Stretching zero-point energy of trichlorophosphine

Consider the 3 bonds of trichlorophosphine (SMILES ClP(Cl)Cl), leaving out all other motion: 1, 2 and 3 are P–Cl (2.071 Å, a = 1.6 Å⁻¹). With Δrᵢ a bond's extension and aᵢ its Morse parameter, let xᵢ = aᵢΔrᵢ ∈ ℝ, pᵢ = −i∂/∂xᵢ and yᵢ = 1 − exp(−xᵢ). Wilson's kinetic matrix and B3LYP/def2-TZVPP force constants, rounded and without couplings under 0.4%, give symmetric matrices g and f. In cm⁻¹, H = p·gp + y·fy, with

p·gp = 2.63(p₁² + p₂² + p₃²) − 0.52(p₁p₂ + p₁p₃ + p₂p₃),
y·fy = 22000(y₁² + y₂² + y₃²) + 5100(y₁y₂ + y₁y₃ + y₂y₃).

Bound its lowest eigenvalue E. All claims are about this model, not about experiment.

Bounds, including any figure marked "at least" or "at most", are rounded outwards (lower ones down, upper ones up); within lower bounds, ε and d·η/2 are rounded up, and the bonds' energies down, while the full N is shrunk slightly. The percentages below come from the printed numbers.

Uncoupled, each bond would be a Morse oscillator with energy √(gᵢᵢfᵢᵢ) − gᵢᵢ/4, in all 3·239.884 = 719.652. Since |2gᵢⱼpᵢpⱼ| ≤ ε(gᵢᵢpᵢ² + gⱼⱼpⱼ²) for ε = |gᵢⱼ|/√(gᵢᵢgⱼⱼ), and likewise for f, paying for the cross terms leaves the shares (0.802, 0.802, 0.802) of the gᵢᵢ and (0.768, 0.768, 0.768) of the fᵢᵢ. So E ≥ 3·188.25 = 564.75, and with one quantum in bond 1 the next level is at least 938.09.

Completing a square with any vector field F(x) gives p·gp ≥ div F − F·g⁻¹F. Take F = N(y − η) for a matrix N with diagonal d, so that div F = Σdᵢ(1 − yᵢ), and put η = f⁻¹d/2. What remains is a quadratic form, and

E ≥ tr N − d·η/2 whenever f − Nᵀg⁻¹N ⪰ 0.

For N = diag(237, 237, 237) that matrix has the pivots 169, 27.5, 21.2, and E ≥ 711 − 1.56. The choice N = √(gf) makes the matrix vanish. Its trace is half the sum of the harmonic frequencies 474.2, 474.2, 478.3, which before their rounding is at least 713.300. It has d = (237.77, 237.77, 237.77) and η = (0.00439, 0.00439, 0.00439), whose unrounded values give d·η/2 ≤ 1.565. A rounded version that passes the test exactly is N = [237.76, 0.68, 0.68; 0.68, 237.76, 0.68; 0.68, 0.68, 237.76], which gives 711.715.

From above, take the product of exp(−bᵢ(1 − mᵢ)xᵢ + bᵢyᵢ), with b = (91.46, 91.46, 91.46) and means ⟨y⟩ = m = (0.00444, 0.00444, 0.00444). Its energy is 359.21 (kinetic) + 359.21 (variances) + 1.60 (m·fm). Ritz's method multiplies it by polynomials in y. Each distance below is to the best opposite bound, 711.7512 or 711.7531, relative to the anharmonic correction 1.565.

method | bound | distance | time
N diagonal | ≥ 709.44 | 148% | 20 ms
N full (9 entries) | ≥ 711.735 | 1.2% | 2 ms
degree 0 (1 function) | ≤ 720.1 | 533% | 20 ms
degree 2 (10 functions) | ≤ 711.93 | 11% | 20 ms
degree 4 (35 functions) | ≤ 711.7574 | 0.40% | 20 ms
degree 6 (84 functions) | ≤ 711.7531 | 0.12% | 30 ms

Temple's inequality, with the variance 0.4123 at degree 6 and the next level's bound 938.09, gives E ≥ 711.7512. That beats the full N. So 711.7512 ≤ E ≤ 711.7531 for trichlorophosphine, and the uncoupled value is too high by at least 7.8.

Relative to the diagonal, bonds 1 and 2 are coupled by −0.099 in g and 0.116 in f, and their y's have correlation −0.101 in the Ritz state. Ignoring it in every pair costs at most 2.4 from below (N diagonal) and at most 8.4 from above (a product).

Gaps and ratios use the printed bounds unless stated. Intermediate decimals and uncertified values are each rounded from full precision. The final lower bound is from Temple's inequality. The rounded N that is printed proves less.